The saturation field of a Heisenberg magnet on a graph of six sites and six bonds

Site i has spin sᵢ and spin vector Sᵢ (ħ = 1). When −BΣᵢ Sᵢᶻ is added, the fully polarized state is a ground state exactly when B ≥ B*. Enclose B* for
  (a) H = S₁·S₂ + S₂·S₃ + S₂·S₄ + 2S₂·S₅ + S₄·S₅ + 3S₅·S₆, with all spins 1/2
  (b) H = S₁·S₂ + S₂·S₃ + S₂·S₄ + S₂·S₅ + S₄·S₅ + S₅·S₆, with spin 1/2 on sites 1, 3 and 4; 1 on sites 2, 5 and 6
  (c) H = S₁·S₂ + S₂·S₃ + 2S₂·S₄ + S₂·S₅ + 2S₄·S₅ + S₅·S₆, with all spins 1/2
  (d) H = S₁·S₂ + S₂·S₃ + 2S₂·S₄ + S₂·S₅ + 2S₄·S₅ + S₅·S₆, with all spins 1

Bounds are rounded outwards (lower ones down, upper ones up). Percentages come from the rounded numbers as printed.

(a) Put nᵢ = sᵢ − Sᵢᶻ ≥ 0 and let J be the couplings. Counted from the polarized state, the energy is Σ Jnᵢnⱼ + Σ (B − Σⱼ Jsⱼ)nᵢ plus the transverse exchange. With |A|² = A†A, that exchange is the cross part of W/2, where
  W = (3/2)|S₅⁺ + 2S₆⁺|² + (1/8)|8S₁⁺ + S₂⁺|² + (1/8)|S₂⁺ + 8S₃⁺|² + (1/6)|4S₂⁺ + 2S₄⁺ + 3S₅⁺|² + (1/156)|13S₂⁺ − 4S₄⁺|² + (81/13)|S₄⁺|².
The rest of W is Σ κᵢSᵢ⁻Sᵢ⁺, and Sᵢ⁻Sᵢ⁺ = nᵢ(2sᵢ + 1 − nᵢ) ≤ 2sᵢnᵢ. Both W and Σ Jnᵢnⱼ are nonnegative and can be dropped. So no number of flips lowers the energy once B ≥ Σⱼ Jsⱼ + κᵢsᵢ at every site:
site | Σⱼ Jsⱼ | κᵢ | field
1 | 1/2 | 8 | 9/2
2 | 5/2 | 1/8 + 1/8 + 8/3 + 13/12 = 4 | 9/2
3 | 1/2 | 8 | 9/2
4 | 1 | 2/3 + 4/39 + 81/13 = 7 | 9/2
5 | 3 | 3/2 + 3/2 = 3 | 9/2
6 | 3/2 | 6 | 9/2
So B* ≤ 9/2.

One magnon, made by Σ uᵢSᵢ⁻, lowers the energy if B < Σ Jsᵢsⱼ(uᵢ − uⱼ)²/Σ sᵢuᵢ². With u = (1, −4, 1, 0, 7, −4),
  B* ≥ [(1/2)·5² + (1/4)·4² + (5/4)·11² + (1/4)·7²]/[1² + 4² + (1/2)·7²] = 360/83 ≥ 4.3373.

Hence 4.3373 ≤ B* ≤ 4.5, a gap of 3.8% of the lower bound. Numerically (uncertified) B* ≈ 4.3715, so the upper bound has 79% of the slack.

(b) Now
  W = (1/3)|S₅⁺ + 3S₆⁺|² + (1/6)|6S₁⁺ + S₂⁺|² + (1/6)|S₂⁺ + 6S₃⁺|² + (1/4)|S₂⁺ + 4S₄⁺ + S₅⁺|² + (1/132)|11S₂⁺ + 9S₅⁺|² + (10/33)|S₅⁺|².
It is enough that B reach these fields:
site | Σⱼ Jsⱼ | κᵢ | field
1 | 1 | 6 | 4
2 | 5/2 | 1/6 + 1/6 + 1/4 + 11/12 = 3/2 | 4
3 | 1 | 6 | 4
4 | 2 | 4 | 4
5 | 5/2 | 1/3 + 1/4 + 27/44 + 10/33 = 3/2 | 4
6 | 1 | 3 | 4
So B* ≤ 4.

With u = (−1, 3, −1, 0, −3, 1),
  B* ≥ [2·4² + 3² + 6²]/[2·1² + 2·3²] = 3.85.

Hence 3.85 ≤ B* ≤ 4, a gap of 3.9% of the lower bound. Numerically B* ≈ 3.8508, so the upper bound has over 99% of the slack.

(c) Now
  W = (1/6)|6S₁⁺ + S₂⁺|² + (1/6)|S₂⁺ + 6S₃⁺|² + (1/6)|S₅⁺ + 6S₆⁺|² + (1/3)|2S₂⁺ + 3S₄⁺ + 2S₅⁺|² + (1/3)|S₂⁺ − S₅⁺|² + (7/6)|S₅⁺|².
It is enough that B reach these fields:
site | Σⱼ Jsⱼ | κᵢ | field
1 | 1/2 | 6 | 7/2
2 | 5/2 | 1/6 + 1/6 + 4/3 + 1/3 = 2 | 7/2
3 | 1/2 | 6 | 7/2
4 | 2 | 3 | 7/2
5 | 2 | 1/6 + 4/3 + 1/3 + 7/6 = 3 | 7/2
6 | 1/2 | 6 | 7/2
So B* ≤ 7/2.

With u = (−1, 5, −1, −5, 2, 0),
  B* ≥ [(1/2)·6² + (1/2)·10² + (1/4)·3² + (1/2)·7² + (1/4)·2²]/[1² + 5² + (1/2)·2²] = 383/112 ≥ 3.4196.

Hence 3.4196 ≤ B* ≤ 3.5, a gap of 2.4% of the lower bound. Numerically B* ≈ 3.4308, so the upper bound has 86% of the slack.

(d) Now
  W = (1/6)|6S₁⁺ + S₂⁺|² + (1/6)|S₂⁺ + 6S₃⁺|² + (1/6)|S₅⁺ + 6S₆⁺|² + (1/3)|2S₂⁺ + 3S₄⁺ + 2S₅⁺|² + (1/3)|S₂⁺ − S₅⁺|² + (7/6)|S₅⁺|².
It is enough that B reach these fields:
site | Σⱼ Jsⱼ | κᵢ | field
1 | 1 | 6 | 7
2 | 5 | 1/6 + 1/6 + 4/3 + 1/3 = 2 | 7
3 | 1 | 6 | 7
4 | 4 | 3 | 7
5 | 4 | 1/6 + 4/3 + 1/3 + 7/6 = 3 | 7
6 | 1 | 6 | 7
So B* ≤ 7.

With u = (−1, 5, −1, −5, 2, 0),
  B* ≥ [2·6² + 2·10² + 3² + 2·7² + 2²]/[2·1² + 2·5² + 2²] = 383/56 ≥ 6.8392.

Hence 6.8392 ≤ B* ≤ 7, a gap of 2.4% of the lower bound. Numerically B* ≈ 6.8615, so the upper bound has 86% of the slack.